Order of two Bloch levels at X in a face-centred cubic lattice with space group F4̄3c

A particle in the infinite continuum has H = −∇² + V, with

V = 4 C₁ + 2.5 C₂
C₁ = sin 4x sin 2y sin 2z + cyclic
C₂ = sin 5x sin 3y sin z − sin 5x sin y sin 3z + cyclic

Lengths are in units of a/2π and energies of (2πħ/a)²/2m, for a cube of side a. Reciprocal vectors G = (h, j, l) have integer entries that are all even or all odd, and |G|² = h² + j² + l².

At Bloch vector k = (1, 0, 0), sector A is odd under (x, y, z) → (x + π, −z, −y) and (−x, −y, z). Sector B is even under (−x, −y, z), and odd under (x + π, −z, −y). Bound their lowest levels, E_A and E_B, and Δ = E_B − E_A. “+ cyclic” adds the two images, under x → y → z → x, of all the terms before it in its sum.

Bounds are rounded outwards (lower ones down, upper ones up), and each term in a sum's upper bound is rounded up. Percentages, and bounds on Δ for this V, come from the printed numbers.

Term by term V ≥ −(4×3 + 2.5×6) = −27, and subdividing the cell proves V ≥ v = −7.81.

Sector A has symmetrized waves of kinetic energy 1, 5, 9, …, of which eleven are needed.

function | kinetic energy t | mean square
f₁ = sin x | 1 | 1/2
f₂ = cos 3x sin 2y sin 2z | 17 | 1/8
f₃ = cos x sin 4y sin 2z + cos x sin 2y sin 4z | 21 | 1/4
f₄ = cos 4x sin 3y sin z − cos 4x sin y sin 3z | 26 | 1/4
f₅ = cos 3x sin 4y sin 2z + cos 3x sin 2y sin 4z | 29 | 1/4
f₆ = cos 2x sin 5y sin z − cos 2x sin y sin 5z | 30 | 1/4
f₇ = cos 5x sin 2y sin 2z | 33 | 1/8
f₈ = sin 5y sin 3z − sin 3y sin 5z | 34 | 1/2
f₉ = cos 2x sin 5y sin 3z − cos 2x sin 3y sin 5z | 38 | 1/4
f₁₀ = cos 4x sin 5y sin z − cos 4x sin y sin 5z | 42 | 1/4
f₁₁ = cos 6x sin 3y sin z − cos 6x sin y sin 3z | 46 | 1/4

C₁f₁ = (1/2) f₂ + (1/2) f₃ − (1/2) f₅ − (1/2) f₇
C₂f₁ = (1/2) f₄ − (1/2) f₆ + (1/2) f₈ − (1/2) f₉ + (1/2) f₁₀ − (1/2) f₁₁
Vf₁ = 2 f₂ + 2 f₃ + 1.25 f₄ − 2 f₅ − 1.25 f₆ − 2 f₇ + 1.25 f₈ − 1.25 f₉ + 1.25 f₁₀ − 1.25 f₁₁

So f₁ has energy θ = 1, and squared couplings (after normalization) w₂ = 2²/4 = 1, w₃ = 2²/2 = 2, w₄ = 1.25²/2 = 0.78125, w₅ = 2²/2 = 2, w₆ = 1.25²/2 = 0.78125, w₇ = 2²/4 = 1, w₈ = 1.25² = 1.5625, w₉ = 1.25²/2 = 0.78125, w₁₀ = 1.25²/2 = 0.78125 and w₁₁ = 1.25²/2 = 0.78125. Orthogonal to f₁, H ≥ t + v ≥ 5 − 7.81 = −2.81. By the Schur complement, any E below −2.81 with Σ w/(t + v − E) ≤ θ − E is a lower bound. At E = −2.82 the sum is 1/12.01 + 2/16.01 + 0.78125/21.01 + 2/24.01 + 0.78125/25.01 + 1/28.01 + 1.5625/29.01 + 0.78125/33.01 + 0.78125/37.01 + 0.78125/41.01 ≤ 0.084 + 0.125 + 0.038 + 0.084 + 0.032 + 0.036 + 0.054 + 0.024 + 0.022 + 0.020 = 0.519, and θ − E = 3.82, so E_A ≥ −2.82. Temple's inequality gives nothing from f₁, since −2.81, the bound on the sector's second level, doesn't exceed θ. V averages 0 in f₃, so f₁ + u f₃ has energy (1 + 2 u + 10.5 u²)/(1 + 0.5 u²), and u = −0.1 gives E_A ≤ 0.91.

Sector B starts at t = 1, 5, 9, …, of which ten are needed.

function | t | mean square
g₁ = cos x | 1 | 1/2
g₂ = sin 3x sin 2y sin 2z | 17 | 1/8
g₃ = sin x sin 4y sin 2z + sin x sin 2y sin 4z | 21 | 1/4
g₄ = sin 4x sin 3y sin z − sin 4x sin y sin 3z | 26 | 1/4
g₅ = sin 3x sin 4y sin 2z + sin 3x sin 2y sin 4z | 29 | 1/4
g₆ = sin 2x sin 5y sin z − sin 2x sin y sin 5z | 30 | 1/4
g₇ = sin 5x sin 2y sin 2z | 33 | 1/8
g₈ = sin 2x sin 5y sin 3z − sin 2x sin 3y sin 5z | 38 | 1/4
g₉ = sin 4x sin 5y sin z − sin 4x sin y sin 5z | 42 | 1/4
g₁₀ = sin 6x sin 3y sin z − sin 6x sin y sin 3z | 46 | 1/4

C₁g₁ = (1/2) g₂ + (1/2) g₃ + (1/2) g₅ + (1/2) g₇
C₂g₁ = (1/2) g₄ − (1/2) g₆ + (1/2) g₈ − (1/2) g₉ + (1/2) g₁₀
Vg₁ = 2 g₂ + 2 g₃ + 1.25 g₄ + 2 g₅ − 1.25 g₆ + 2 g₇ + 1.25 g₈ − 1.25 g₉ + 1.25 g₁₀

Here θ = 1, and w₂ = 2²/4 = 1, w₃ = 2²/2 = 2, w₄ = 1.25²/2 = 0.78125, w₅ = 2²/2 = 2, w₆ = 1.25²/2 = 0.78125, w₇ = 2²/4 = 1, w₈ = 1.25²/2 = 0.78125, w₉ = 1.25²/2 = 0.78125 and w₁₀ = 1.25²/2 = 0.78125. E must stay below 5 − 7.81 = −2.81. At E = −2.82 the sum is 1/12.01 + 2/16.01 + 0.78125/21.01 + 2/24.01 + 0.78125/25.01 + 1/28.01 + 0.78125/33.01 + 0.78125/37.01 + 0.78125/41.01 ≤ 0.084 + 0.125 + 0.038 + 0.084 + 0.032 + 0.036 + 0.024 + 0.022 + 0.020 = 0.465, and θ − E = 3.82, so E_B ≥ −2.82. Temple fails, as −2.81 ≤ θ. V averages 0 in g₃, so g₁ + u g₃ has energy (1 + 2 u + 10.5 u²)/(1 + 0.5 u²), and u = −0.1 gives E_B ≤ 0.91.

So far −3.73 ≤ Δ ≤ 3.73, which leaves the order open. Now let P project on a sector's n functions of least kinetic energy, listed above or not. Ritz's upper bound ignores the rest. Schur's lower bound keeps the couplings to them, but lowers V to −7.81 among them. Aronszajn's lowers W = V + 7.81 ≥ 0 to WP(PWP)⁻¹PW, and also bounds the second level, which Temple's inequality needs.

sector | n | Ritz (upper) | Schur | Aronszajn | Temple | (upper − best lower)/splitting | time
A | 1 | 1.00 | −2.82 | −2.82 | no bound | 8062% | 4 ms
A | 5 | 1.00 | 0.37 | 0.42 | −8.70 | 1224% | 6 ms
A | 12 | 0.94 | 0.42 | 0.46 | −2.09 | 1013% | 8 ms
A | 28 | 0.68 | 0.54 | 0.54 | −0.39 | 295% | 12 ms
A | 63 | 0.5712 | 0.5690 | 0.5691 | 0.5329 | 4.4% | 32 ms
A | 139 | 0.56947 | 0.56928 | 0.56928 | 0.56414 | 0.40% | 0.1 s
A | 209 | 0.569308 | 0.569292 | 0.569292 | 0.568775 | 0.034% | 0.2 s
B | 1 | 1.00 | −2.82 | −2.82 | no bound | 8062% | 4 ms
B | 5 | 1.00 | 0.43 | 0.47 | −7.41 | 1119% | 6 ms
B | 12 | 0.94 | 0.48 | 0.51 | −1.68 | 907% | 9 ms
B | 28 | 0.676 | 0.603 | 0.605 | 0.019 | 150% | 14 ms
B | 63 | 0.6180 | 0.6165 | 0.6165 | 0.5914 | 3.2% | 33 ms
B | 139 | 0.61682 | 0.61666 | 0.61666 | 0.61251 | 0.34% | 0.1 s
B | 209 | 0.616689 | 0.616677 | 0.616677 | 0.616285 | 0.025% | 0.3 s

Hence 0.047369 ≤ Δ ≤ 0.047397, and A is lower. The table's percentages take the splitting as 0.047383. Among all the levels at this k (uncertified), E_A is band 1 and E_B is band 2.

First-order perturbation theory gives Δ = 0, missing the splitting. Second order gives 1 − 1/16 − 2/20 − 0.78125/25 − 2/28 − 0.78125/29 − 1/32 − 1.5625/33 − 0.78125/37 − 0.78125/41 − 0.78125/45 ≈ 0.57175 for A, which is provably too high, by about 5.2% of |Δ|. For B it gives 1 − 1/16 − 2/20 − 0.78125/25 − 2/28 − 0.78125/29 − 1/32 − 0.78125/37 − 0.78125/41 − 0.78125/45 ≈ 0.61910, which is provably too high, by about 5.1% of |Δ|.

By Hellmann–Feynman, ⟨C⟩ is a level's slope in that term's amplitude. Every term has mean 0 in f₁ and g₁. The means in the converged states are uncertified, and the last column is proved.

term | mean in state A | in state B | Δ without the term
C₁ | −0.14 | −0.14 | [0.0459, 0.0460]
C₂ | −0.13 | −0.09 | [−0.000001, 0.000001]